XY tree of five spins with a mode that stretches one bond and shortens another

With Pauli matrices X, Y, Z, and no cut-off on the quanta, whose energy is the unit,
H = h + a†a + gV(a + a†), g = 0.8,
h = 0.25(Z₁ + Z₂ + Z₃ + Z₄ + Z₅) − 0.5(X₁X₂ + Y₁Y₂ + X₂X₃ + Y₂Y₃ + X₃X₄ + Y₃Y₄ + X₃X₅ + Y₃Y₅),
V = −X₁X₂ − Y₁Y₂ + X₂X₃ + Y₂Y₃.
Enclose the lowest energy E.

Bounds are rounded outwards (lower ones down, upper ones up). Gaps come from the printed numbers.

h has the lowest level −2.902. With |A|² = A†A, dropping |a + gV|² leaves h − 0.64V² ≥ −6.905, where
V² = 4 − 2(Z₁Z₂ + X₁X₃ + Y₁Y₃ + Z₂Z₃).
The bound ignores the commutators
C = [h, V] = −2i(X₁Z₂Y₃ − Y₁Z₂X₃) + i(X₂Z₃Y₄ − Y₂Z₃X₄ + X₂Z₃Y₅ − Y₂Z₃X₅),
D = [V, C] = 4(X₁X₂ + Y₁Y₂ + X₂X₃ + Y₂Y₃) + 2(X₃X₄ + Y₃Y₄ + X₃X₅ + Y₃Y₅) − 2(X₁Z₂Z₃X₄ + Y₁Z₂Z₃Y₄ + X₁Z₂Z₃X₅ + Y₁Z₂Z₃Y₅),
C†C = 12 − 8Z₁Z₃ − 2(Z₂Z₄ + Z₂Z₅ − X₄X₅ − Y₄Y₅) + 4(X₁X₂X₃X₄ + X₁Y₂X₃Y₄ + Y₁X₂Y₃X₄ + Y₁Y₂Y₃Y₄ + X₁X₂X₃X₅ + X₁Y₂X₃Y₅ + Y₁X₂Y₃X₅ + Y₁Y₂Y₃Y₅).

Eigenstates have ⟨[H, Va]⟩ = ⟨(C − V)a − gV²⟩ = 0. Adding cg times this and its adjoint turns the square into |a + g(1 − c)V − gcC|², and leaves h − g²[(1 + c²)V² − c(1 − c)D + c²C†C]. Its lowest level, a lower bound on E for any c, is at least −6.806 at c = 0.02, −6.768 at 0.03, −6.716 at 0.05, −6.725 at 0.1 and −6.943 at 0.15 (near the best of eleven values tried, 20 ms in all). For c = 0.05 the operator is
h − 0.6416V² + 0.0304D − 0.0016C†C = −2.5856 + 0.25(Z₁ + Z₂ + Z₃ + Z₄ + Z₅) − 0.3784(X₁X₂ + Y₁Y₂ + X₂X₃ + Y₂Y₃) + 1.2832(Z₁Z₂ + X₁X₃ + Y₁Y₃ + Z₂Z₃) + 0.0128Z₁Z₃ + 0.0032(Z₂Z₄ + Z₂Z₅ − X₄X₅ − Y₄Y₅) − 0.4392(X₃X₄ + Y₃Y₄ + X₃X₅ + Y₃Y₅) − 0.0064(X₁X₂X₃X₄ + X₁Y₂X₃Y₄ + Y₁X₂Y₃X₄ + Y₁Y₂Y₃Y₄ + X₁X₂X₃X₅ + X₁Y₂X₃Y₅ + Y₁X₂Y₃X₅ + Y₁Y₂Y₃Y₅) − 0.0608(X₁Z₂Z₃X₄ + Y₁Z₂Z₃Y₄ + X₁Z₂Z₃X₅ + Y₁Z₂Z₃Y₅).

The adiabatic bound works with the coordinate q = (a + a†)/2 instead. The zero-point energy of an oscillator of frequency κ gives a†a ≥ (1 − κ²)q² − (1 − κ)/2, and what is left can be minimized at each q. The lowest level of h + 1.6qV is concave in q, so it lies above its chords, and its slope is at most 4.64 in size. At q = −2.8, −2.4, …, 2.8 it is at least −13.948, −12.142, −10.338, −8.536, −6.741, −4.961, −3.444, −2.903, −3.956, −5.473, −7.132, −8.851, −10.601, −12.368, −14.145. With κ = 0.05 the worst piece is −1.766 − 4.4175q + 0.9975q² − 0.475, at q ≈ 2.214, so E ≥ −7.132. A finer and wider grid gives −7.130 at κ = 0.05, and a coherent state at q = 2.2 gives E ≤ −6.642.

Ritz gives −3.907 with 1 quantum, −4.727 with 2, −5.745 with 4, −6.511 with 8 and −6.65271 with 16. From below, E ≥ x if every 32×32 pivot Fₙ = h + n − x − (n + 1)g²VFₙ₊₁⁻¹V is positive, where a completed square shows Fₙ ≥ n/2 for large n. With that and Ritz at 40 quanta, E is in [−6.6528624, −6.6528623] (0.1 s). Relative to the shift from h's level (≈ 3.75) the gaps are 6.7% (square), 1.7% (commutator) and 13% (adiabatic).

uncertified means | h | V² | D | C†C
lowest level at c = 0 | −2.21 | 7.34 | 8.97 | 19.44
at c = 0.05 | −1.98 | 7.63 | 6.46 | 21.99
Ritz state, with ⟨a†a⟩ ≈ 4.9 | −1.78 | 7.79 | 4.51 | 25.34

As g varies, with the lower bounds on the left:
g | square | commutator (c) | adiabatic (κ) | E | coherent state
0.2 | −3.080 | −3.016 (0.2) | −3.165 (0.7) | [−2.985, −2.984] | −2.942
0.4 | −3.695 | −3.483 (0.15) | −3.751 (0.25) | [−3.393, −3.392] | −3.321
0.6 | −4.931 | −4.672 (0.1) | −5.048 (0.1) | [−4.599, −4.598] | −4.571
0.8 | −6.905 | −6.716 (0.05) | −7.130 (0.05) | [−6.653, −6.652] | −6.642
1.2 | −13.034 | −12.924 (0.03) | −13.400 (0) | [−12.903, −12.902] | −12.899
1.6 | −21.883 | −21.817 (0.02) | −22.305 (0) | [−21.806, −21.805] | −21.804